14 s and d bosons between the U(5) and O(6) limits: the lowest L = 4 level

In the interacting boson model of a nucleus, 14 bosons occupy one s and five d states. With n_d the number of d bosons, d̃_m = (−1)^m d_(−m) and T_k = [d† × d̃] coupled to rank k,
H = 70 n_d − Q·Q, Q = d†s + s†d̃,
in units of the quadrupole strength. Bound E, the lowest energy with angular momentum L = 4.

After allowing for any numerical error, bounds are rounded outwards (lower ones down, upper ones up), and gaps come from the printed numbers. In the pair matrices, diagonal elements are rounded down, and the others away from zero.

Q is a generator of O(6), and Q·Q = σ(σ + 4) − τ(τ + 3) in the labels of O(6) and O(5). So at L = 4, H = f − σ(σ + 4), with f = 70 n_d + τ(τ + 3), and E is at least the sum of the parts' minima. This L allows τ = 2, 3, 4, 5, 6, … with n_d = τ, τ + 2, …, and f is least at n_d = 2, τ = 2. With σ ≤ 14, E ≥ 150 − 252 ≥ −102.00. The two parts both conserve τ, and together are tridiagonal in n_d, since σ(σ + 4) = 14·18 − P†P with P = d̃·d̃ − s². At τ = 2 the diagonal is (30, 146, 278, 426, 590, 770, 966) and the off-diagonal −(√2376, √3960, √4368, √3600, √2040, √456), with no eigenvalue below 10.25. Next, τ = 3 has none below 67.25, τ = 4 none below 128.97 and τ = 5 none below 195.15, nor do the remaining τ. So E ≥ 10.25, which is sharp up to rounding, as these matrices are all of H.

H is also a sum over 91 pairs, once one-body terms are shared among 13 partners. On the pair states (s², d²) of spin 0, (sd, d²) of spin 2 and d² of spin 4, the pair Hamiltonian, rounded so that its lowest eigenvalues can only fall, is [−0.7693, −4.4722; −4.4722, 10.6153], [2.923, 0; 0, 10.6153] and 10.6153, with lowest eigenvalues ≥ −2.316, 2.923 and 10.6153. So E ≥ 91·(−2.316) ≥ −210.76. Fixing ⟨L·L⟩ = 20 gives −109.83. That optimum is no state, since its unrounded moments give ⟨|d†s − s†d̃|²⟩ ≈ −58 and ⟨T₃·T₃⟩ ≈ −3.8.

Squares of one-body operators can't be negative, so they can be subtracted from H first, as can any multiple of L·L − 20, which vanishes in this sector. The best choice, rounded, is O₁†·O₁ + 1.25 (L·L − 20), with O₁ = −0.4 d†s + 1.7 s†d̃. The pair matrices become [−0.6176, −1.4311; −1.4311, 24.2916], [−0.713, 0; 0, 16.7916] and −0.7084, with lowest eigenvalues ≥ −0.6996, −0.713 and −0.7084. So E ≥ 91·(−0.713) ≥ −64.89. Unrounded, the bound is −63.46. Reoptimized, it falls to −92.16 without the squares of rank 2, while any other one kind can be left out to these digits.

The lowest L = 4 states of the three symmetry limits, and diagonalization (508 states), give upper bounds. The relaxations' moments are uncertified.
source | bound on E | ⟨n_d⟩ | ⟨n_d²⟩ | ⟨Q·Q⟩
U(5) vibrator | ≤ 30.01 | 2.00 | 4.00 | 110.00
O(6) γ-soft rotor | ≤ 206.01 | 6.40 | 44.54 | 242.00
SU(3) rotor | ≤ 432.66 | 9.11 | 86.23 | 205.12
diagonalization | ≤ 10.26 | 2.31 | 5.96 | 151.74
with squares (30 ms) | ≥ −63.46 | 0.69 | 5.63 | 111.59
pairs and L·L (20 ms) | ≥ −109.83 | 1.13 | 15.77 | 188.69
So 10.25 ≤ E ≤ 10.26, with the lower bound from the tridiagonal matrices. Relative to the quadrupole energy 151.74, the gaps are 74% for the separate Casimirs, 79% for pairs with ⟨L·L⟩ fixed and 49% with squares. Those last two fix only the mean of L·L, and mixing 5/203 of the true L = 28 level into the L = 0 one meets that at the energy (5/203)·966.00 + (198/203)·(−87.98) ≈ −62.02, which no positivity condition could exclude.

Two lower bounds and the upper bound, for even L up to 8:
L | tridiagonal | with squares | E ≤
0 | −87.99 | −88.16 | −87.98
2 | −41.66 | −80.95 | −41.65
4 | 10.25 | −63.46 | 10.26
6 | 67.25 | −35.96 | 67.26
8 | 128.97 | 1.53 | 128.98
E(2) − E(0) lies between 46.32 and 46.34, and the ratio [E(4) − E(0)]/[E(2) − E(0)] between 2.11 and 2.13, which excludes a harmonic vibrator's 2 and a rigid rotor's 10/3.